Ground-state bootstrap of a loop of three Josephson junctions

Superconducting islands 1 and 2 and the ground, 0, are joined by the junctions 1–0 (two pairs at a time), 1–2 and 2–0. A junction of the default area, 1, has capacitance C and Josephson energy 0.5, in units of e²/2C. A further capacitance C joins 2–0. H = 4nᵀc⁻¹n + V, where c is the capacitance matrix in units of C, nⱼ = −i ∂/∂φⱼ counts Cooper pairs, with no cut-off, and
  V = −0.5 cos φ₂ − 0.5 cos 2φ₁ − 0.5 cos(φ₁ − φ₂).
Bound the ground energy E₀ on both sides.

Bounds, including derived ones, are rounded outwards (lower ones down, upper ones up). Gaps and growth factors come from the printed numbers, and keep two significant digits.

Here c = [2, −1; −1, 3], so the charging energy is 2.4n₁² + 1.6n₁n₂ + 1.6n₂². The ground state is invariant under (φ₁, φ₂) → (−φ₁, −φ₂). For an angle θ, write i[H, θ] = 2κm with [θ, m] = i, and V′ = i[m, V]. The stationarity of m sin tθ is the recursion 2κt⟨m cos tθ m⟩ = ⟨V′ sin tθ⟩ − ½κt³⟨cos tθ⟩. For instance, at t = 1:
  θ = 2φ₁: κ = 9.6, m = (3n₁ + n₂)/6, V′ = (sin φ₂ + 6 sin 2φ₁ + 2 sin(φ₁ − φ₂))/12
    ⟨m cos θ m⟩ = (30 − 576⟨cos 2φ₁⟩ + 10⟨cos(φ₁ + φ₂)⟩ − 5⟨cos(2φ₁ + φ₂)⟩ + 5⟨cos(2φ₁ − φ₂)⟩ − 30⟨cos 4φ₁⟩ − 10⟨cos(3φ₁ − φ₂)⟩)/2304
  θ = φ₁ − φ₂: κ = 2.4, m = (2n₁ − n₂)/3, V′ = (−sin φ₂ + 4 sin 2φ₁ + 3 sin(φ₁ − φ₂))/6
    ⟨m cos θ m⟩ = (15 + 5⟨cos φ₁⟩ + 20⟨cos(φ₁ + φ₂)⟩ − 72⟨cos(φ₁ − φ₂)⟩ − 5⟨cos(φ₁ − 2φ₂)⟩ − 20⟨cos(3φ₁ − φ₂)⟩ − 15⟨cos(2φ₁ − 2φ₂)⟩)/288
  θ = φ₂: κ = 1.6, m = 0.5n₁ + n₂, V′ = 0.5 sin φ₂ + 0.5 sin 2φ₁ − 0.25 sin(φ₁ − φ₂)
    ⟨m cos θ m⟩ = (10 + 5⟨cos φ₁⟩ − 32⟨cos φ₂⟩ − 10⟨cos 2φ₂⟩ − 10⟨cos(2φ₁ + φ₂)⟩ + 10⟨cos(2φ₁ − φ₂)⟩ − 5⟨cos(φ₁ − 2φ₂)⟩)/128

For a real periodic F, H is the local energy ε = (H exp F)/exp F plus a positive form in the operators ∂ⱼ − ∂ⱼF. Take
  F = 0.26 cos φ₂ + 0.05 cos 2φ₁ + 0.17 cos(φ₁ − φ₂)
  ∂₁F = −0.1 sin 2φ₁ − 0.17 sin(φ₁ − φ₂)
  ∂₂F = −0.26 sin φ₂ + 0.17 sin(φ₁ − φ₂)
  ε = −0.10076 − 0.03536 cos φ₁ − 0.084 cos φ₂ − 0.02 cos 2φ₁ − 0.0272 cos(φ₁ + φ₂) − 0.092 cos(φ₁ − φ₂) + 0.05408 cos 2φ₂ + 0.0208 cos(2φ₁ + φ₂) − 0.0208 cos(2φ₁ − φ₂) + 0.03536 cos(φ₁ − 2φ₂) + 0.012 cos 4φ₁ + 0.0272 cos(3φ₁ − φ₂) + 0.03468 cos(2φ₁ − 2φ₂)
A sum of squares proves ε ≥ −0.31, so E₀ ≥ −0.31. With more harmonics,
  F = 0.03 cos φ₁ + 0.28 cos φ₂ + 0.05 cos 2φ₁ + 0.17 cos(φ₁ − φ₂) − 0.01 cos 2φ₂
  ε = −0.1108 + 0.02672 cos φ₁ − 0.0512 cos φ₂ − 0.01892 cos 2φ₁ − 0.01776 cos(φ₁ + φ₂) − 0.09872 cos(φ₁ − φ₂) − 0.00128 cos 2φ₂ + 0.0072 cos 3φ₁ + 0.0224 cos(2φ₁ + φ₂) − 0.01424 cos(2φ₁ − φ₂) − 0.00048 cos(φ₁ + 2φ₂) + 0.03856 cos(φ₁ − 2φ₂) − 0.00896 cos 3φ₂ + 0.012 cos 4φ₁ + 0.0272 cos(3φ₁ − φ₂) − 0.0016 cos(2φ₁ + 2φ₂) + 0.03628 cos(2φ₁ − 2φ₂) − 0.00272 cos(φ₁ − 3φ₂) + 0.00032 cos 4φ₂
Now ε ≥ −0.26, so E₀ ≥ −0.26.

At level L, an operator O combines products of up to L of V's exponentials, and of up to L − 1 with one nⱼ. Every state has ⟨O†O⟩ ≥ 0, and the ground state is stationary and has ⟨O†[H, O]⟩ ≥ 0 too. The least and greatest ⟨H⟩ that they allow bound E₀, by exactly checked semidefinite duals. The gap is from the lower bound to the best trial energy, relative to the energy gained from V, −E₀ ≈ 0.141.

L | operators | lower, from ⟨O†O⟩ alone | lower | upper | gap | seconds
1 | 9 | −0.315 | −0.178 | none | 0.26 | 0.08
2 | 39 | −0.1423 | −0.140776 | 1.094 | 4.6×10⁻⁴ | 0.7
3 | 103 | −0.1407194 | −0.140710779 | 0.572 | 7.1×10⁻⁹ | 18

Trial states give E₀ ≤ −0.093 (a product state) and E₀ ≤ −0.140710778 (all |nⱼ| ≤ 15). The bootstrap's upper bound can't pass about 0.30, the ground energy with n shifted by (0.5, 0), whose commutators are the same. With constraints left out at level 2:

restriction | lower | distance from the best trial energy grows by
only multiples of one term's angle | −0.1428 | ×32
⟨O†[H, O]⟩ ≥ 0 only at level 1, stationarity kept | −0.1420 | ×20
no new operator uses 2φ₁ | −0.1426 | ×29
no new operator uses φ₁ − φ₂ | −0.1444 | ×57
no new operator uses φ₂ | −0.1473 | ×100

The constraints bound other means too. The last two columns are uncertified.

mean of | certified at level 2, with ⟨H⟩ ≤ the trial energy | an optimum of ⟨O†O⟩ ≥ 0 at level 1 | product state
cos 2φ₁ | [0.0535, 0.0548] | 0.21 | 0.054
cos(φ₁ − φ₂) | [0.2051, 0.2088] | 0.41 | 0.023
cos φ₂ | [0.2921, 0.2976] | 0.47 | 0.31
n₁² | [0.02730, 0.02818] | 0.056 | 0.0081
n₁n₂ | [−0.02110, −0.02037] | −0.033 | 0 within 10⁻⁴
n₂² | [0.0641, 0.0659] | 0.089 | 0.049

O = −sin φ₂ − 0.1 sin(φ₁ − φ₂) has zero mean, ⟨O[H, O]⟩ ≤ 0.832 and ⟨O²⟩ ≥ 0.482, so E₁ − E₀ ≤ 1.727 (diagonalization gives 1.644). Second-order perturbation theory gives −0.14323, which is provably too low.